Enclosing the natural occupation numbers of diformamide

Diformamide, C₂H₃NO₂, is the planar all-trans zigzag O–CH–NH–CH–O, numbered 1 to 5 in that order. Its chain bonds lie in the yz plane at ±30° to +y, with the even atoms towards +z, and all its angles are 120°. Its bonds, and their symmetric copies, are O1–C2 = 1.21, C2–N3 = 1.39, C–H = 1.09 and N–H = 1.01 Å. Ĥ is the Coulomb Hamiltonian of 6 π electrons (32 more are frozen) in 5 orbitals: π₁² π₂² π₃² of Hartree–Fock (RHF) in cc-pVDZ, and the 2 virtual π combinations closest to the STO-3G space. Its rounded integrals define a finite-basis problem, not the continuum one. Energies are in mEh, with totals counted from E(RHF) = −281.688 Eh. The Fock levels are π₁ −627 (37% on N3), π₂ −545 (32% each on O1 and O5), π₃ −429 (47% on N3), π₄ 202 (32% each on C2 and C4) and π₅ 291 (30% each on C2 and C4). Percentages are uncertified weights of orbitals on atoms and, below, of vectors in excitations i → a of the RHF determinant (only the largest are listed).

ψ is the lowest of 28 ¹A₁ states (in C₂v), and n₁ ≥ … ≥ n₅ are the eigenvalues of its spin-summed one-electron density matrix. Given sharp floors L under its energy and β under the next level, bound them from the energies E and occupations of trial states φ: the normalized Møller–Plesset wavefunctions through a given order. Bounds are rounded outwards. Widths are taken from the printed bounds; other table entries, intermediate steps and diagnostics use unrounded values.

As an exception, sums of occupations come from their rounded bounds. The margin (±) from Weyl's inequality is rounded up.

The second ¹A₁ level (61% π₃ → π₅), rounded down, is β = 397. A verified Cholesky factorization of Ĥ − β plus a rank-one term proves that only ψ lies below it (this step needs the whole matrix, and is not timed below). A converged Temple bound gives L ≈ −50.572. By Eckart, the angle between φ and ψ has sin²θ ≤ (E − L)/(β − L). Half of any orbital's occupation is a probability, sin²α, and no measurement separates two states by more than their angle, so α moves by at most θ. By min–max this holds for each n_k.

Order 2 lies 1.8740 above L, so θ ≤ arcsin √(1.8740/447.572) ≈ 0.06476. Its n₄ = 0.0418 has α = 0.1451, so ψ's lies between 2 sin²(0.1451 − θ) and 2 sin²(0.1451 + θ), in [0.012, 0.087]. Its n₃ = 1.9646 has α = 1.4374, so ψ's lies between 2 sin²(1.4374 − θ) and 2 sin²(1.4374 + θ), in [1.922, 1.991]. Weyl's inequality with the trace distance gives only n₄ = 0.0418 ± 0.130, which does not even prove it positive. The last column divides by the uncertified true n₄ = 0.0606.
φ | dimension | ms to find φ | E − L | θ ≤ | true θ (uncertified) | n₃ of φ | of ψ | n₄ of φ | of ψ | width/n₄
RHF | 1 | <0.1 | 50.6 | 0.343 | 0.24 | 2 | [1.774, 2] | 0 | [0, 0.226] | 3.7
order 1 | 16 | 0.3 | 8.87 | 0.142 | 0.11 | 1.9813 | [1.888, 2] | 0.0223 | [0, 0.120] | 2.0
order 2 | 28 | 0.3 | 1.87 | 0.0648 | 0.052 | 1.9646 | [1.922, 1.991] | 0.0418 | [0.012, 0.087] | 1.2
order 3 | 28 | 0.4 | 0.399 | 0.0299 | 0.024 | 1.9557 | [1.936, 1.972] | 0.0522 | [0.034, 0.073] | 0.64
order 4 | 28 | 0.5 | 0.0853 | 0.0139 | 0.011 | 1.9513 | [1.942, 1.960] | 0.0571 | [0.048, 0.067] | 0.31
order 6 | 28 | 0.7 | 0.00398 | 0.00299 | 0.0020 | 1.9484 | [1.9464, 1.9503] | 0.0601 | [0.0581, 0.0622] | 0.068
order 8 | 28 | 0.9 | 0.000178 | 0.000632 | 0.00040 | 1.9479 | [1.94751, 1.94832] | 0.0606 | [0.06014, 0.06102] | 0.015

With order 8's θ ≤ 0.000632:
occupation | φ's natural orbital | in φ | α | in ψ
n₁ | 62% π₁ | 1.99483 | 1.51995 | [1.99470, 1.99497]
n₂ | 100% π₂ | 1.95118 | 1.41392 | [1.95079, 1.95157]
n₃ | 62% π₃ | 1.94792 | 1.40871 | [1.94751, 1.94832]
n₄ | 100% π₄ | 0.06058 | 0.17493 | [0.06014, 0.06102]
n₅ | 100% π₅ | 0.04549 | 0.15139 | [0.04511, 0.04587]

The weak occupations, from n₄ on, add up to [0.1052, 0.1069], while 6 less the others gives [0.1051, 0.1070]. Between 0.02 and 1.98, a common rule for choosing active orbitals, lie n₂ to n₅, and provably no others. Lowering L by 0.1 would widen n₄ to [0.050, 0.072], by 1 to [0.032, 0.098] and by 10 to [0.001, 0.202].

Varying C2–N3, with new orbitals, order 8 gives:
C2–N3 | E − L | β − L | θ ≤ | n₃ of φ | of ψ | n₄ of φ | of ψ
1.20 Å | 0.000118 | 449 | 0.000514 | 1.9557 (π₃) | [1.95540, 1.95601] | 0.0565 (π₄) | [0.05616, 0.05685]
1.39 Å | 0.000178 | 448 | 0.000632 | 1.9479 (π₃) | [1.94751, 1.94832] | 0.0606 (π₄) | [0.06014, 0.06102]
1.50 Å | 0.000233 | 437 | 0.000731 | 1.9439 (π₁) | [1.94346, 1.94443] | 0.0626 (π₄) | [0.0621, 0.0632]
1.70 Å | 0.000320 | 403 | 0.000892 | 1.9389 (π₁) | [1.9383, 1.9396] | 0.0650 (π₄) | [0.0643, 0.0657]

So n₄ rises at each step from 1.20 Å to 1.70 Å.